Two-dimensional H₂⁺ at a bond length of 0.2: finding a lower bound with a short, complete proof

An electron moves in the xz plane around two fixed nuclei on the z axis: A, of charge 1, at z = −0.1, and B, of charge 1, at z = 0.1. Its distances are a from A and b from B. E is the ground-state energy. In atomic units, without the constant Coulomb energy between A and B,
  H = −∇²/2 + V, with V = −1/a − 1/b.
A large variational calculation gives E ≈ −6.46503 (computed), and the continuum starts at 0. The task is to prove a lower bound without a basis set.

The configurations are |a − b| ≤ 0.2 ≤ a + b. Let c = (a² + b² − 0.04)/(2ab), the cosine of the angle between the directions to A and B. The lowest state is unique and has no nodes, so it is a function of a and b that is symmetric in a and b. With Δ = ∇²,
  |∇a|² = 1, |∇b|² = 1, ∇a·∇b = c, Δa = 1/a, Δb = 1/b.

The local energy of φ = exp(−S) is
  W = Hφ/φ = V + ΔS/2 − |∇S|²/2.
For any state ψ of this form, integration by parts gives ⟨ψ|H − W|ψ⟩ = ∫|∇ψ − ψ∇φ/φ|²/2 ≥ 0, so E ≥ inf W (Barta's inequality). Here S must be finite inside the region. It may have cusps, but no kink across a line, which would add a delta function to W. To be checked by hand, the proof must be short, so allow at most 30 terms in the numerator of W minus a constant, as one fraction in a and b. Limits are for ε → 0⁺. Proved bounds are rounded outwards.

A beam search adds simple terms to S one at a time, within that limit, with constants sized from the variational calculation. At each step it keeps up to three forms of S, judged by their gap to the computed E and the length of the numerator, and in all it tries about 35. The steps below retrace the start of the winning form, and show in hindsight that all but the last fall short of the final bound. Each new term is compared with others that are picked afterwards, from those that do clearly worse, or from the best few of those that are too long for the search.

Start with S = α(a + b), for which
  W = (α − 2)/(2a) + (α − 2)/(2b) − α² − α²c.
A search over simple configurations finds a few that bound inf W from above.
  At a = 0.2 + ε, b = ε (at B), εW tends to C₁ = α/2 − 1, which must not be negative.
  At a = 0.4, b = 0.2 (on the axis, on the side of B), W is W₁ = −2α² + 15α/4 − 15/2.
So inf W ≤ W₁ + 5C₁ = −2α² + 25α/4 − 25/2 = −975/128 − (16α − 25)²/128. Whatever the coefficients, that is at most −7.6.

Some candidates for a term βf, with all the coefficients optimized (computed):
  f | terms in the numerator | best β | inf W
  (a − b)² | 11 | −0.84 | −6.69
  ln(0.05 + ab) | 20 | 0.16 | −7.43
  ln(0.3 + a + b) | 15 | no gain (meaning under about 1% of what is left to gain)
  ab/(0.3 + a + b) | 28 | 1.6 | −6.79
  (a − b)⁶ | 42 | −97 | −7.47
The winning form has f = (a − b)², for which Δf = 8 − 2a/b − 2b/a − 4c, so that S = α(a + b) + β(a − b)².
The winning form has one more term, ln(0.3 + a + b), which raises inf W to about −6.485 (computed). But no short proof is found beyond this step, so stop here.
This step's optimum has α ≈ 1.73 and β ≈ −0.836. To leave room to round the coefficients, aim for E ≥ −6.7.

Round the coefficients to fractions one at a time, optimizing the rest again. Repeat with larger denominators, and keep the shortest proof found. With S = 26(a + b)/15 − 5(a − b)²/6,
  ∂S/∂a = 26/15 − 5(a − b)/3
  ∂S/∂b = 26/15 + 5(a − b)/3
  ΔS = 26/(15a) + 26/(15b) − 20/3 + 5a/(3b) + 5b/(3a) + 10c/3
Multiply W + 6.7 by D = 11250ab, which is positive, one part at a time:
  D(V + 6.7) = −11250a − 11250b + 75375ab
  DΔS/2 = −375 + 9750a + 9750b + 18750a² − 37500ab + 18750b²
  D|∇S|²/2 = 25ab(26 − 25a + 25b)² + (26 + 25a − 25b)(26 − 25a + 25b)(−1 + 25a² + 25b²) + 25ab(26 + 25a − 25b)²
    = −676 + 17525a² + 32550ab + 17525b² − 15625a⁴ + 62500a³b − 93750a²b² + 62500ab³ − 15625b⁴
  N = D(W + 6.7) = 301 − 1500a − 1500b + 1225a² + 5325ab + 1225b² + 15625a⁴ − 62500a³b + 93750a²b² − 62500ab³ + 15625b⁴
Using the symmetry, put a = 1/10 + v/10 + w and b = 1/10 − v/10 + w, with 0 ≤ v ≤ 1 and w ≥ 0. Then
  N = 78.75 − 1445w − 28.75v² + 7775w² + 25v⁴
Rounding each coefficient down gives N ≥ 0.1Q, where
  Q = 787 − 14500w − 288v² + 77700w² + 250v⁴
    Its terms come closest to cancelling near v² = 0.59, w = 0.095, so try simple squares, including some that are small there, and choose among them by linear programming:
    = 174(2 − 21w)² + 10(3 − 5v²)² + 1 + 116w + 12v² + 966w²
In the final forms, every term is a product of squares and of factors that are nonnegative in the allowed ranges, so W ≥ −6.7 everywhere, and E ≥ −6.7.